Anticommuting sets for nine Pauli strings on three qubits

Each site has a spin ½ with Pauli matrices X, Y, Z, and a string is a product of these. Enclose the lowest eigenvalue E₀ of
  (a) H = 3X₁ − 2Z₁ − Z₂ − 3Z₃ − Z₁X₃ + Y₂Y₃ − 2X₁X₂Z₃ + 3Z₁Y₂Z₃ − 2Z₁X₂Y₃
  (b) H = −2X₁ + 2Z₁ − 2Z₂ − Z₃ − 2Z₁X₃ − 2Y₂Y₃ + X₁X₂Z₃ − Z₁Y₂Z₃ − 2Z₁X₂Y₃

Bounds are rounded outwards (lower ones down, upper ones up). Percentages come from the rounded numbers as printed.

(a) Giving each term its own lowest eigenvalue, E₀ ≥ −18. These terms anticommute:
  X₁ with Z₁, Z₁X₃, Z₁Y₂Z₃, Z₁X₂Y₃
  Z₁ with X₁X₂Z₃
  Z₂ with Y₂Y₃, X₁X₂Z₃, Z₁Y₂Z₃, Z₁X₂Y₃
  Z₃ with Z₁X₃, Y₂Y₃, Z₁X₂Y₃
  Z₁X₃ with Y₂Y₃, Z₁Y₂Z₃, Z₁X₂Y₃
  Y₂Y₃ with Z₁Y₂Z₃, Z₁X₂Y₃
A sum Σ aP of mutually anticommuting strings squares to Σ a², so it is at least −√(Σ a²). Splitting the terms into such groups,
  3X₁ − Z₁X₃ + 3Z₁Y₂Z₃ ≥ −√(9 + 1 + 9) = −√19
  −2Z₁ − 2X₁X₂Z₃ ≥ −√(4 + 4) = −2√2
  −3Z₃ − 2Z₁X₂Y₃ + Y₂Y₃ ≥ −√(9 + 4 + 1) = −√14
  −Z₂ ≥ −1
and E₀ ≥ −1 − 2√2 − √14 − √19 ≥ −11.9290.

Putting a = ⟨P⟩ gives Σ⟨P⟩² ≤ 1 on any such set. These inequalities can be added with weights, even where the sets overlap. The weighted sets
  1 × {X₁, Z₁}
  3 × {Z₁, X₁X₂Z₃}
  1 × {Z₂, X₁X₂Z₃}
  5 × {X₁, Z₁X₃, Z₁Y₂Z₃}
  1 × {Z₂, Y₂Y₃, Z₁Y₂Z₃}
  5 × {Z₃, Z₁X₃, Y₂Y₃, Z₁X₂Y₃}
add up to 6⟨X₁⟩² + 4⟨Z₁⟩² + 2⟨Z₂⟩² + 5⟨Z₃⟩² + 10⟨Z₁X₃⟩² + 6⟨Y₂Y₃⟩² + 4⟨X₁X₂Z₃⟩² + 6⟨Z₁Y₂Z₃⟩² + 5⟨Z₁X₂Y₃⟩² ≤ 16. By Cauchy–Schwarz, with each squared coupling divided by its coefficient in that sum,
  ⟨H⟩² ≤ 16·(9/6 + 4/4 + 1/2 + 9/5 + 1/10 + 1/6 + 4/4 + 9/6 + 4/5) = 2008/15,
so E₀ ≥ −11.5701.

For an upper bound, take the state (unnormalized, with Z = 1 on ↑):
  7|↑↑↑⟩ + 2|↑↑↓⟩ + (−2 − 4i)|↑↓↑⟩ + (1 + i)|↑↓↓⟩ + (−3 − 2i)|↓↑↑⟩ + (−1 − i)|↓↑↓⟩ + 3|↓↓↑⟩ − |↓↓↓⟩ on sites 1, 2 and 3, with ⟨X₁⟩ = −3/5, ⟨Z₁⟩ = 1/2, ⟨Z₂⟩ = 9/25, ⟨Z₃⟩ = 41/50, ⟨Z₁X₃⟩ = 3/25, ⟨Y₂Y₃⟩ = −17/50, ⟨X₁X₂Z₃⟩ = 39/50, ⟨Z₁X₂Y₃⟩ = 2/5, ⟨Z₁Y₂Z₃⟩ = −37/50
This gives ⟨H⟩ = 3·(−3/5) − 2·(1/2) − 9/25 − 3·(41/50) − 3/25 − 17/50 − 2·(39/50) + 3·(−37/50) − 2·(2/5) = −10.66.

Hence −11.5701 ≤ E₀ ≤ −10.66, a gap of 8.5% of the trial energy's depth below the spectrum's mean (at 0). Numerically (uncertified) E₀ ≈ −10.7863, so the lower bound has 86% of the slack. In the numerical ground state the sets have Σ⟨P⟩² ≈ 0.65, 0.90, 0.67, 0.94, 0.75, 0.98. Equality in the bound would need, among other things, ⟨Z₂⟩ ≈ 0.69, ⟨X₁⟩ ≈ −0.69 and ⟨Z₁⟩ ≈ 0.69, where that state has 0.30, −0.58 and 0.56.

(b) Term by term, E₀ ≥ −15. Grouping the terms,
  −2X₁ + 2Z₁ ≥ −√(4 + 4) = −2√2
  −2Z₂ + X₁X₂Z₃ ≥ −√(4 + 1) = −√5
  −2Z₁X₃ − Z₃ − 2Z₁X₂Y₃ − 2Y₂Y₃ ≥ −√(4 + 1 + 4 + 4) = −√13
  −Z₁Y₂Z₃ ≥ −1
and E₀ ≥ −1 − 2√2 − √5 − √13 ≥ −9.6701.

The weighted sets
  2 × {X₁, Z₁}
  2 × {Z₁, X₁X₂Z₃}
  2 × {X₁, Z₁X₃, Z₁Y₂Z₃}
  1 × {Z₂, Y₂Y₃, Z₁Y₂Z₃}
  3 × {Z₂, Y₂Y₃, Z₁X₂Y₃}
  3 × {Z₃, Z₁X₃, Y₂Y₃, Z₁X₂Y₃}
add up to 4⟨X₁⟩² + 4⟨Z₁⟩² + 4⟨Z₂⟩² + 3⟨Z₃⟩² + 5⟨Z₁X₃⟩² + 7⟨Y₂Y₃⟩² + 2⟨X₁X₂Z₃⟩² + 3⟨Z₁Y₂Z₃⟩² + 6⟨Z₁X₂Y₃⟩² ≤ 13. By Cauchy–Schwarz,
  ⟨H⟩² ≤ 13·(4/4 + 4/4 + 4/4 + 1/3 + 4/5 + 4/7 + 1/2 + 1/3 + 4/6) = 16939/210,
so E₀ ≥ −8.9812.

For an upper bound, take the state:
  (2 + i)|↑↑↑⟩ − |↑↑↓⟩ − |↑↓↑⟩ − |↑↓↓⟩ + 6|↓↑↑⟩ − 4|↓↑↓⟩ + (−1 − 2i)|↓↓↑⟩ + (−1 − i)|↓↓↓⟩ on sites 1, 2 and 3, with ⟨X₁⟩ = 36/67, ⟨Z₁⟩ = −51/67, ⟨Z₂⟩ = 49/67, ⟨Z₃⟩ = 27/67, ⟨Z₁X₃⟩ = 40/67, ⟨Y₂Y₃⟩ = 26/67, ⟨X₁X₂Z₃⟩ = −30/67, ⟨Z₁X₂Y₃⟩ = 30/67, ⟨Z₁Y₂Z₃⟩ = 34/67
This gives ⟨H⟩ = −2·(36/67) + 2·(−51/67) − 2·(49/67) − 27/67 − 2·(40/67) − 2·(26/67) − 30/67 − 34/67 − 2·(30/67) = −555/67 ≤ −8.2835.

Hence −8.9812 ≤ E₀ ≤ −8.2835, a gap of 8.4% of the trial energy's depth below the spectrum's mean (at 0). Numerically E₀ ≈ −8.3835, so the lower bound has 86% of the slack. In the ground state the sets have Σ⟨P⟩² ≈ 0.89, 0.86, 0.85, 0.94, 0.93, 0.91. Equality in the bound would need, among other things, ⟨X₁⟩ ≈ 0.72, ⟨X₁X₂Z₃⟩ ≈ −0.72 and ⟨Z₃⟩ ≈ 0.48, where that state has 0.52, −0.50 and 0.33.